Weighted clusters for the spin-1/2 XXZ model on the frustrated bilayer kagome lattice, J = (−1, −1, −1), Δ = −2

Spins 1/2 sit on the infinite frustrated bilayer kagome lattice. Its 2D cell has six sites (A1 to A6), and A3(−1,1) is A3 shifted by (−1,1) cells. Each cell's 27 bonds form three symmetry classes:
class 1, J₁ = −1: A1–A3, A1–A3(−1,1), A1–A5, A1–A5(0,1), A2–A4, A2–A4(1,−1), A2–A6, A2–A6(1,0), A3–A5, A3–A5(1,0), A4–A6, A4–A6(0,1) (in a layer, making separate nets)
class 2, J₂ = −1: A1–A4, A2–A3, A5–A6 (rungs, making dimers)
class 3, J₃ = −1: A1–A2, A1–A2(−1,1), A1–A6, A1–A6(0,1), A2–A5, A2–A5(1,0), A3–A4, A3–A4(1,−1), A3–A6, A3–A6(1,0), A4–A5, A4–A5(0,1) (diagonals between the layers, making a connected net)
H = Σ J (SˣᵢSˣⱼ + SʸᵢSʸⱼ + Δ SᶻᵢSᶻⱼ) counts each bond once, with Δ = −2 and ħ = 1. Bound the ground-state energy per site, e.

Bounds are rounded outwards (lower ones down, upper ones up), and a tiny safety margin can shift even round values. Gaps and percentages come from the printed numbers.

Let t₁, t₂, t₃ be the means of ⟨SˣSˣ + SʸSʸ⟩ over each class and z₁, z₂, z₃ those of ⟨SᶻSᶻ⟩ over each class. Then e = −2t₁ − 0.5 t₂ − 2t₃ + 4z₁ + z₂ + 4z₃. One bond splits by its total Sᶻ, with levels −1, 0, 0.5. Term by term, e ≥ −(9/2) × 1 = −4.5000.

Any state bounds e from above. These repeat a unit along the given cell vectors, perhaps with commuting or disjoint gates on top, so that interval arithmetic can evaluate them on the infinite lattice.
optimized unit | repeated by | e ≤
six unentangled spins | (1,0) (0,1) | −1.125 + 10⁻⁶
six spins with 27 commuting gates exp(−iθSᶻSᶻ), one a bond, in local axes | (1,0) (0,1) | −1.3786
one 16-site and one 8-site cluster | (2,−2) (1,1) | −1.2973
one 16-site and one 8-site cluster joined by five 4-site gates | (2,−2) (1,1) | −1.3546

For Anderson's cluster bound, spread one cell's total couplings, −12 for t₁, −3 for t₂, −12 for t₃, 24 for z₁, 6 for z₂ and 24 for z₃, over the matching terms in a cluster, to make an operator W. Averaged over its symmetry copies, ⟨W⟩ = 6e in the ground state, so e ≥ λ/6 for its lowest eigenvalue λ. The weights can be tuned, and other terms added with weights that cancel over equivalent places, since neither changes that average. These are six of 50 clusters tried with tuned weights, each the best trade-off of bound and simplicity in its size range, except V, picked as a weaker contrast:
I, a 5-site simplex: A1, A2, A4, A5, A6
II, A1 with six of its nine neighbours: A1, A3(−1,1), A5(0,1), A4, A2(−1,1), A6(0,1), A3
III, A1 with eight of its nine neighbours: A1, A3(−1,1), A5(0,1), A4, A2(−1,1), A6(0,1), A3, A5, A2
IV, a class-2 bond with its eight neighbours: A1, A4, A2, A3, A5, A6, A5(0,1), A6(0,1), A2(−1,1), A3(−1,1)
V, a class-1 triangle with nine of its 15 neighbours: A1, A3, A5, A2, A4, A6, A1(0,−1), A3(−1,0), A5(1,0), A5(0,1), A1(1,−1), A3(−1,1)
VI, a tetrahedron with its ten neighbours: A1, A2, A3, A4, A5, A6, A5(1,0), A5(0,1), A6(1,0), A6(0,1), A1(1,−1), A2(−1,1), A3(−1,1), A4(1,−1)

The table has certified lower bounds on e, with the number of free weights in brackets. The gap is from a row's best bound to the best trial state's energy, relative to that energy's magnitude, 1.3786.
cluster | sites | bonds by class | equal weights | tuned weights | added pair terms | added four-site terms | gap | seconds
I | 5 | 4+2+4 | −1.8414 | −1.8334 (6) | none free | −1.8334 (12) | 33% | <0.1
II | 7 | 7+3+7 | −1.7315 | −1.6591 (28) | none free | −1.6567 (166) | 20% | 0.4
III | 9 | 10+4+10 | −1.6427 | −1.5398 (42) | −1.5390 (58) | not run | 12% | 1
IV | 10 | 12+5+12 | −1.6307 | −1.5001 (6) | none free | −1.5001 (34) | 8.8% | 2
V | 12 | 15+3+12 | −1.6550 | −1.5266 (8) | none free | not run | 11% | 1
VI | 14 | 18+7+18 | −1.5773 | −1.4695 (22) | −1.4607 (30) | not run | 6.0% | 9
On VI, tuned weights close 54% of the gap from −1.5773 and added pair terms 4.4%. The 10 sites of IV beat the 12 of V by 0.0265.

Number the sites of IV from 1 to 10. Each row's terms share its weight evenly.
for | terms | equal weight | mean in a ground state of that W | tuned weight
t₁ | 1–4, 1–5, 1–7, 1–10, 2–3, 2–6, 2–8, 2–9 | −8 | 0.261 | −16
t₁ | 3–6, 4–5, 7–10, 8–9 | −4 | 0.318 | 4
t₂ | 1–2 | −0.6 | 0.247 | −4.2
t₂ | 3–4, 5–6, 7–8, 9–10 | −2.4 | 0.262 | 1.2
t₃ | 1–3, 1–6, 1–8, 1–9, 2–4, 2–5, 2–7, 2–10 | −8 | 0.261 | −16
t₃ | 3–5, 4–6, 7–9, 8–10 | −4 | 0.318 | 4
z₁ | 1–4, 1–5, 1–7, 1–10, 2–3, 2–6, 2–8, 2–9 | 16 | −0.032 | 20
z₁ | 3–6, 4–5, 7–10, 8–9 | 8 | −0.077 | 4
z₂ | 1–2 | 1.2 | 0.003 | 4.8
z₂ | 3–4, 5–6, 7–8, 9–10 | 4.8 | −0.012 | 1.2
z₃ | 1–3, 1–6, 1–8, 1–9, 2–4, 2–5, 2–7, 2–10 | 16 | −0.032 | 20
z₃ | 3–5, 4–6, 7–9, 8–10 | 8 | −0.077 | 4
Equal weights let z₃ be −0.077 on 3–5 but −0.032 on the equivalent 1–3. Tuning gives these two terms the weights 1.0 and 2.5, and both means become −0.028 in a mixture of the tuned W's lowest states. For total Sᶻ = 1, 2, 3, 4, 5, W's lowest levels are −9.0000, −9.0000, −9.0000, −2.2111, 13.5000, and no other sector goes below the least of them. With these rounded weights, interval Cholesky factorization proves W ≥ −9.0001, so e ≥ −1.5001.

The best lower bound is the table's entry for VI with added pair terms, whose certificate isn't printed. So −1.4607 ≤ e ≤ −1.3786, which is 0.2536 to 0.3357 below the unentangled state's −1.125.
uncertified mean | optimum of cluster VI | best trial state | difference × coefficient in e
t₁ | 0.2586 | 0.2526 | 0.0120
t₂ | 0.2589 | 0.2697 | −0.0054
t₃ | 0.2586 | 0.2526 | 0.0120
z₁ | −0.0360 | −0.0267 | 0.0372
z₂ | −0.0089 | −0.0197 | −0.0108
z₃ | −0.0360 | −0.0267 | 0.0372
The last column adds up to 0.0822, which differs from cluster VI's gap of 0.0821 as its optimum's means are only approximate.

Retuning cluster IV, without added terms, at other values of Δ gives these bounds, beside some of its uncertified means:
Δ | e ≥ | z₁ | z₂ | z₃
−3.5 | −1.7273 | −0.05 | 0.01 | −0.05
−3 | −1.6434 | −0.04 | −0.003 | −0.04
−2.5 | −1.5676 | −0.03 | −0.02 | −0.03
−1.5 | −1.4376 | −0.03 | −0.03 | −0.03
−1 | −1.3751 | −0.03 | −0.03 | −0.03
0 | −1.2501 | −0.03 | −0.03 | −0.03
Used as a trial state at another Δ, the original ground state has energy e + (−2z₁ − 0.5 z₂ − 2z₃)(Δ + 2), which can't be below that row's bound. Since e ≤ −1.3786, Δ = 0 gives 2z₁ + 0.5 z₂ + 2z₃ ≤ (−1.2501 + 1.3786)/(−2) ≤ −0.064 and Δ = −3.5 gives 2z₁ + 0.5 z₂ + 2z₃ ≥ (−1.7273 + 1.3786)/1.5 ≥ −0.233.